How much frustration a ferromagnet on the trellis lattice with centred squares survives, J = (J₁, −0.5, −0.25, −1)

Spins 1/2 sit on the infinite trellis lattice with centred squares. Its 2D cell has three sites (A1, A2, B), and A1(1,0) is A1 shifted by (1,0) cells. Each cell's nine bonds form four symmetry classes:
class 1, J₁ > 0: A1–A1(1,0), A2–A2(1,0) (making chains)
class 2, J₂ = −0.5: A1–A2(0,−1), A1–A2(1,−1) (making chains)
class 3, J₃ = −0.25: A1–A2 (making dimers)
class 4, J₄ = −1: A1–B, A1–B(1,0), A2–B, A2–B(1,0) (spokes, making one-dimensional strands)
H = Σ J Sᵢ·Sⱼ counts each bond once, with ħ = 1. Bound J₁*, the largest J₁ at which the fully polarized state is a ground state.

Bounds are rounded outwards (lower ones down, upper ones up), and a tiny safety margin can shift even round values. Gaps come from the printed bounds.

Let p₁, p₂, p₃, p₄ average the singlet projector Π = 1/4 − S·S by class. A cell's energy exceeds the polarized state's by −2J₁p₁ + p₂ + 0.25 p₃ + 4p₄. Three spins obey aΠ₁₂ + bΠ₂₃ ≥ Π₁₃/(1/a + 1/b) for a, b > 0, like conductances in series. The path A1–B(1,0)–A1(1,0) spans a class-1 bond. Sharing each ferromagnetic coupling among that path's symmetry copies gives 1 to each of its two class-4 bonds. So J₁* ≥ 1/(2 × 1) = 1/2.

To test magnons of long wavelength, tilt the spins by small angles proportional to u = 0, 0, −1 on A1, A2, B, growing by 2 and 1 per cell along the axes. A bond's Π is then proportional to (Δu)², and by class Σ(Δu)² is 2 × 2² = 8, 2 × 1² = 2, 0 and 4 × 1² = 4. So J₁* ≤ (0.5 × 2 + 4)/8 = 5/8 = 0.625.

A search for compact bound states of two, three or four magnons found none that beats one magnon.

Spread the coefficients of −2J₁p₁ + p₂ + 0.25 p₃ + 4p₄ over a cluster to make an operator W, perhaps with added terms whose weights cancel over equivalent places. If W ≥ 0, then summing its symmetry copies shows that no state lies below the polarized one, so J₁* ≥ J₁. Here is one of 12 clusters tried with tuned weights, the best trade-off of bound and simplicity in its size range:
I, B with its four neighbours and two further sites: B, A1, A2, A1(−1,0), A2(−1,0), A2(0,−1), A1(−1,1)
The table has the best J₁ at which a search by Newton's method certified each, to 0.001, with the number of free weights in brackets.
cluster | sites | equal weights | tuned weights | added pair terms | added four-site terms | gap relative to 0.625 | seconds
I | 7 | 0.624 | none free | none free | none free | 0.16% | <0.1

At J₁ = 0.62, number the sites of I from 1 to 7 and share out these weights evenly:
Π, class 1, total −1.24: −1.24 over 2–4, 3–5
Π, class 2, total 1: 1 over 2–6, 3–7, 4–6, 5–7
Π, class 3, total 0.25: 0.25 over 2–3, 4–5
Π, class 4, total 4: 4 over 1–2, 1–3, 1–4, 1–5
Interval Cholesky factorization proves W ≥ 0.0049 outside the polarized multiplet, where it vanishes, so J₁* ≥ 0.62. The table's 0.624 comes from a separate certificate at that J₁, with equal weights.

The best lower bound is the table's entry for I with equal weights, whose certificate isn't printed. So 0.624 ≤ J₁* ≤ 0.625. The two sides are only 0.001 apart.